A Delsarte–Yudin test of a Reed–Solomon code of length 5 and dimension 2 over GF(7) as a ground state of 1/r⁴ on S²⁹

N = 49 classical particles lie on the unit sphere in ℝ³⁰, and r is the chord between two. The energy E sums 1/r⁴ over all 1176 pairs, and E₀ is its minimum. The candidate is the values of all polynomials of degree below 2 over GF(7) at 5 fixed points, with each symbol replaced by a vertex of a regular simplex in ℝ⁶ centred at 0 and the whole vector normalized.

Bounds are rounded outwards (lower ones down, upper ones up). Unlike other decimals, differences from a bound (also as percentages) use its printed value.

Words that differ in w places have the inner product 1 − (7/30)w. Any 2 symbols determine a word, so inclusion–exclusion counts its partners as 30 at w = 4, 18 at w = 5.

With t = x·y = 1 − r²/2, a pair has f(t) = 1/(2 − 2t)². The zonal polynomials of S²⁹ are P₁ = t, P₂ = (30t² − 1)/29, P₃ = (32t³ − 3t)/29, … Decimals are calculated from unrounded values, and then rounded.
t | partners n | f | P₂ | P₃
−1/6 | 18 | 9/49 | −1/174 | 19/1566
1/15 | 30 | 225/784 | −13/435 | −643/97875
So E/N = ½ Σ n f = 4671/784. The candidate's structure factors S_k = 1 + Σ n P_k are S₁ = 0, S₂ = 0, S₃ = 6664/6525, so it's a 2-design. Any configuration's S_k are sums of squares, and for h = Σ c_k P_k,
2E/N = 49c₀ − h(1) + Σ n (f − h) + Σ_(k≥1) c_k S_k.
A bound needs h ≤ f and c₁, c₂, … ≥ 0.

Interpolating f at its own −1/6, −1/6, 1/15, 1/15 gives Newton coefficients 9/49, 108/343, 5265/9604, 54675/67228, and h = 18513/67228 + 0.57837 P₁ + (99441/134456) P₂ + 0.73703 P₃. It proves E₀/N ≥ 5.581, and misses the candidate by (c₃S₃)/2 ≈ 0.38.

In an ideal 2-design, the 48 partners would have Σt = −1, Σt² = 19/30. Radau quadrature puts them at −1 and the root of 1410t + 11, that is at −1, −0.0078, with weights 0.63, 47.37. Let h touch f nearby. The divided differences of f at −1, 0, 0 are
order 0: 1/16, 1/4, 1/4
order 1: 3/16, 1/2
order 2: 5/16
Newton's products expand as
t + 1 = 1 + P₁
(t + 1)t = 1/30 + P₁ + (29/30) P₂
So h = 25/96 + (1/2) P₁ + (29/96) P₂. The slack f − h = (1/16)(t + 1)t²(7 − 5t)/(1 − t)² is nonnegative on [−1, 1). Hence E₀/N ≥ (49c₀ − h(1))/2 = (49 × 25/96 − 17/16)/2, and
5.848 ≤ E₀/N ≤ 5.958.

These bounds differ by 0.110, which is 14% of the 0.762 saved over random positions. Of the slack, 68.8% comes from t = −1/6 and 31.2% from t = 1/15. The candidate is not a ground state: numerical descent reaches a verified E/N ≤ 5.873, which is below the candidate's E/N by 0.0849, or 77% of the gap. So 5.848 ≤ E₀/N ≤ 5.873.

Lower degrees give 5.75 (degree 1, contacts at −0.021).